The fourth gap of the optical superlattice 2.5 cos 4x + cos 6x − 1.5 cos 8x

An atom on the infinite line has H = −d²/dx² + V with V = 2.5 cos 4x + cos 6x − 1.5 cos 8x, of period π, in recoil units. Bound the gap between bands 4 and 5.

Bounds are rounded outwards (lower ones down, upper ones up). Percentages, and bounds on the gap for this V, come from the printed numbers.

V is even, so by Floquet theory gap n lies between the levels aₙ and bₙ that grow out of cos nx and sin nx. Here they are a₄ and b₄, of period π. Subdividing the period proves V ≥ v = −4.14, against −5 from the amplitudes alone.

a₄ is the third level among 1, cos 2x, cos 4x, …, where
V × 1 = 2.5 cos 4x + cos 6x − 1.5 cos 8x
V cos 2x = 1.25 cos 2x + 0.5 cos 4x + 0.5 cos 6x + 0.5 cos 8x − 0.75 cos 10x
V cos 4x = 1.25 + 0.5 cos 2x − 0.75 cos 4x + 1.25 cos 8x + 0.5 cos 10x − 0.75 cos 12x
Twice the mean of f(H − E)g, for f and g up to cos 4x, is the matrix

  [−2E, 0, 2.5]
  [0, 5.25 − E, 0.5]
  [2.5, 0.5, 15.25 − E]

At E = 15.477 its pivots in Gaussian elimination (exact in sign) are −31.0, −10.2 and −0.000642. As three are negative, min–max gives a₄ < 15.477. On the omitted waves H − E ≥ q² + v − E, where q ≥ 6 is the wave number. So the Schur complement is at least the matrix minus Σ uuᵀ/(q² + v − E), with u each wave's column of couplings. For the lower bound take E = 15.439:

omitted | u | denominator
cos 6x | (1, 0.5, 0) | 36 − 4.14 − 15.439 = 16.421
cos 8x | (−1.5, 0.5, 1.25) | 64 − 4.14 − 15.439 = 44.421
cos 10x | (0, −0.75, 0.5) | 100 − 4.14 − 15.439 = 80.421
cos 12x | (0, 0, −0.75) | 144 − 4.14 − 15.439 = 124.421

The entries that change are
(1, 1): −30.878 − 1/16.421 − 2.25/44.421 ≈ −30.989549
(1, 2): 0 − 0.5/16.421 + 0.75/44.421 ≈ −0.013565
(1, 3): 2.5 + 1.875/44.421 ≈ 2.542210
(2, 2): −10.189 − 0.25/16.421 − 0.25/44.421 − 0.5625/80.421 ≈ −10.216847
(2, 3): 0.5 − 0.625/44.421 + 0.375/80.421 ≈ 0.490593
(3, 3): −0.189 − 1.5625/44.421 − 0.25/80.421 − 0.5625/124.421 ≈ −0.231804

The pivots become −31.0, −10.2 and 0.000195. As only two are negative, a₄ ≥ 15.439.

b₄ is the second level among sin 2x, sin 4x, sin 6x, …, where
V sin 2x = −1.25 sin 2x − 0.5 sin 4x + 2 sin 6x + 0.5 sin 8x − 0.75 sin 10x
V sin 4x = −0.5 sin 2x + 0.75 sin 4x + 1.25 sin 8x + 0.5 sin 10x − 0.75 sin 12x
V sin 6x = 2 sin 2x + 1.25 sin 10x + 0.5 sin 12x − 0.75 sin 14x
Up to sin 6x the matrix is

  [2.75 − E, −0.5, 2]
  [−0.5, 16.75 − E, 0]
  [2, 0, 36 − E]

At E = 16.768 its pivots are −14.0, −0.000166 and 50.2. As two are negative, b₄ < 16.768. For the lower bound take E = 16.724:

omitted | u | denominator
sin 8x | (0.5, 1.25, 0) | 64 − 4.14 − 16.724 = 43.136
sin 10x | (−0.75, 0.5, 1.25) | 100 − 4.14 − 16.724 = 79.136
sin 12x | (0, −0.75, 0.5) | 144 − 4.14 − 16.724 = 123.136
sin 14x | (0, 0, −0.75) | 196 − 4.14 − 16.724 = 175.136

The entries that change are
(1, 1): −13.974 − 0.25/43.136 − 0.5625/79.136 ≈ −13.98690
(1, 2): −0.5 − 0.625/43.136 + 0.375/79.136 ≈ −0.50975
(1, 3): 2 + 0.9375/79.136 ≈ 2.01185
(2, 2): 0.026 − 1.5625/43.136 − 0.25/79.136 − 0.5625/123.136 ≈ −0.01795
(2, 3): 0 − 0.625/79.136 + 0.375/123.136 ≈ −0.00485
(3, 3): 19.276 − 1.5625/79.136 − 0.25/123.136 − 0.5625/175.136 ≈ 19.25101

The pivots become −14.0, 0.000628 and 9.81. As only one is negative, b₄ ≥ 16.724.

So 1.247 ≤ b₄ − a₄ ≤ 1.329. With other numbers of waves in each sector:

waves | a₄ | b₄ | uncertainty/gap | time
3 | [15.439, 15.477] | [16.724, 16.768] | 6.4% | 2 ms
4 | [15.439, 15.476] | [16.7269, 16.7355] | 3.5% | 15 ms
5 | [15.4415, 15.4490] | [16.7271, 16.7322] | 0.98% | 2 ms
6 | [15.4416, 15.4465] | [16.7273170, 16.7273232] | 0.38% | 2 ms
7 | [15.4417870, 15.4417907] | [16.7273171, 16.7273199] | 0.00051% | 10 ms

The gap therefore lies in [1.2855264, 1.2855329].

Perturbatively, a₄ − b₄ is about twice the amplitude for scattering from wave number −4 to 4. Keeping only forward steps:
−4 → 0 → 4: 1.25×1.25/16 ≈ 0.0977
−4 → 4: −0.75
Twice their sum is about −1.30, which is 1.01 times the true value.

Changing one amplitude:

amplitude of cos 8x | a₄ − b₄
1.5 | [1.67, 1.68]
0 | [0.194, 0.195]
−0.75 | [−0.546, −0.545]
−1.5 | [−1.29, −1.28]
−3 | [−2.77, −2.76]
−4.5 | [−4.25, −4.24]

The change of sign proves that gap 4 closes for some amplitude between −0.75 and 0.